Periodic minorants for the fluxonium potential φ² − 4 cos φ

A Josephson junction shunted by an inductor, at zero flux, has H = 4n² + V in units of its charging energy, with V = φ² − 4 cos φ. Here n = −i d/dφ, and φ runs over the whole line. Bound the two lowest levels, E₀ and E₁.

Bounds, including those on π² and E₁ − E₀, are rounded outwards (lower ones down, upper ones up). Gaps come from the printed numbers.

Replacing the cosine by −4 leaves an oscillator of frequency 4, so E₀ ≥ −2.00 and E₁ ≥ 2.00. To do better, take a whole number M, put z = cos(φ/M), and keep the first J of the positive terms in φ² = M²[2(1 − z) + (1/3)(1 − z)² + (4/45)(1 − z)³ + …], for |φ| ≤ πM. Neumann cuts at ±πM only lower the levels, so in each parity the lesser of the inner level and the least V outside is a lower bound. With M = 2, V > 35.2 outside, as π² > 9.8, and J = 1 gives V ≥ −8z² − 8z + 12 inside. The inner problem's lowest even and odd states ψ have the sign of a factor G, so μₜ = ∫zᵗGψ dφ are moments of a positive measure (Handy and Bessis). Write (H − E)Gh(z) = GR, with primes for d/dz. Then ∫GRψ dφ = 0 is their recursion.
For E₀, with G = 1 and μ₀ = 1:
  R = (z² − 1)h″ + zh′ + (−8z² − 8z + 12 − E)h
  −8μₜ₊₂ − 8μₜ₊₁ + [(t² + 12) − E]μₜ − t(t − 1)μₜ₋₂ = 0
  μ₂ = 1.5 − 0.125E − μ₁
  μ₃ = −1.5 + 0.125E + 2.625μ₁ − 0.125Eμ₁
  μ₄ = (272 − 36E + E² − 296μ₁ + 16Eμ₁)/64
At E = −0.95,
  h = z⁴ − z³ + z² − 0.3z + 0.18
  h′ = 4z³ − 3z² + 2z − 0.3
  h″ = 12z² − 6z + 2
  R = −8z⁶ + 28.95z⁴ − 27.55z³ + 5.91z² + 0.375z + 0.331
R is positive for −1 < z < 1. As h > 0 too, the local energy E + R/h exceeds E, and E₀ > −0.95 (Barta).
For E₁, with G = sin(φ/4) and μ₀ = 1:
  R = (z² − 1)h″ + (2z + 1)h′ + (−8z² − 8z + 12.25 − E)h
  −8μₜ₊₂ − 8μₜ₊₁ + [0.25(4t² + 4t + 49) − E]μₜ + tμₜ₋₁ − t(t − 1)μₜ₋₂ = 0
  μ₂ = (49 − 4E − 32μ₁)/32
  μ₃ = (−45 + 4E + 89μ₁ − 4Eμ₁)/32
  μ₄ = (4761 − 616E + 16E² − 4928μ₁ + 256Eμ₁)/1024
At E = 5.28,
  h = z⁶ + z⁵ + z⁴ + 2z³ + 2.15z² + 1.2z + 0.45
  h′ = 6z⁵ + 5z⁴ + 4z³ + 6z² + 4.3z + 1.2
  h″ = 30z⁴ + 20z³ + 12z² + 12z + 4.3
  R = −8z⁸ − 16z⁷ + 32.97z⁶ + 18.97z⁵ − 31.23z⁴ − 4.86z³ + 8.6855z² − 0.536z + 0.0365
R is positive for −1 < z < 1, with minimum 0.021 at z ≈ 0.746. Also h > 0, so E₁ > 5.28.

The table has the best bounds found for other M and J too, each with an exactly checked h. Diagonalization guides the choice of M, E and the highest moment, and the times leave out the lower orders run first. The gap is from E₀'s lower bound to its best upper bound, which is given below, relative to E₁ − E₀ ≈ 6.23.

M | J | highest moment in either parity | E₀ ≥ | E₁ ≥ | gap | seconds
2 | 1 | 12 | −0.732 | 5.36 | 0.0044 | 0.2
2 | 2 | 12 | −0.7076 | 5.499 | 4.5×10⁻⁴ | 0.2
3 | 1 | 16 | −0.717 | 5.453 | 0.0020 | 0.3
3 | 3 | 20 | −0.704841 | 5.52423 | 8.0×10⁻⁶ | 0.4
4 | 4 | 24 | −0.70479200 | 5.524847 | 1.3×10⁻⁷ | 0.7
5 | 8 | 32 | −0.704791212 | 5.52485975 | 6.7×10⁻⁹ | 2

For M = 3 and J = 3 the potential is −16.8z³ + 5.4z² − 14.4z + 21.8. Moments up to z⁴, z⁸, z¹², z¹⁶ and z²⁰ give E₀ ≥ −3.8, −0.91, −0.7082, −0.704866 and −0.704841.

From above, a Gaussian of variance v, and φ times it, have the energies
  1/v + v − 4 exp(−0.5v)
  3/v + 3v − 4(1 − v) exp(−0.5v)

oscillator states of each parity | v | E₀ ≤ | E₁ ≤
1 | 0.7 | −0.690 | 5.541
4 | 0.7 | −0.7047815 | 5.524938
12 | 0.7 | −0.704791170 | 5.52486034
45 | 0.4 | −0.704791170 | 5.52486034

So the best bounds put the transition energy E₁ − E₀ in [6.229650920, 6.229651552].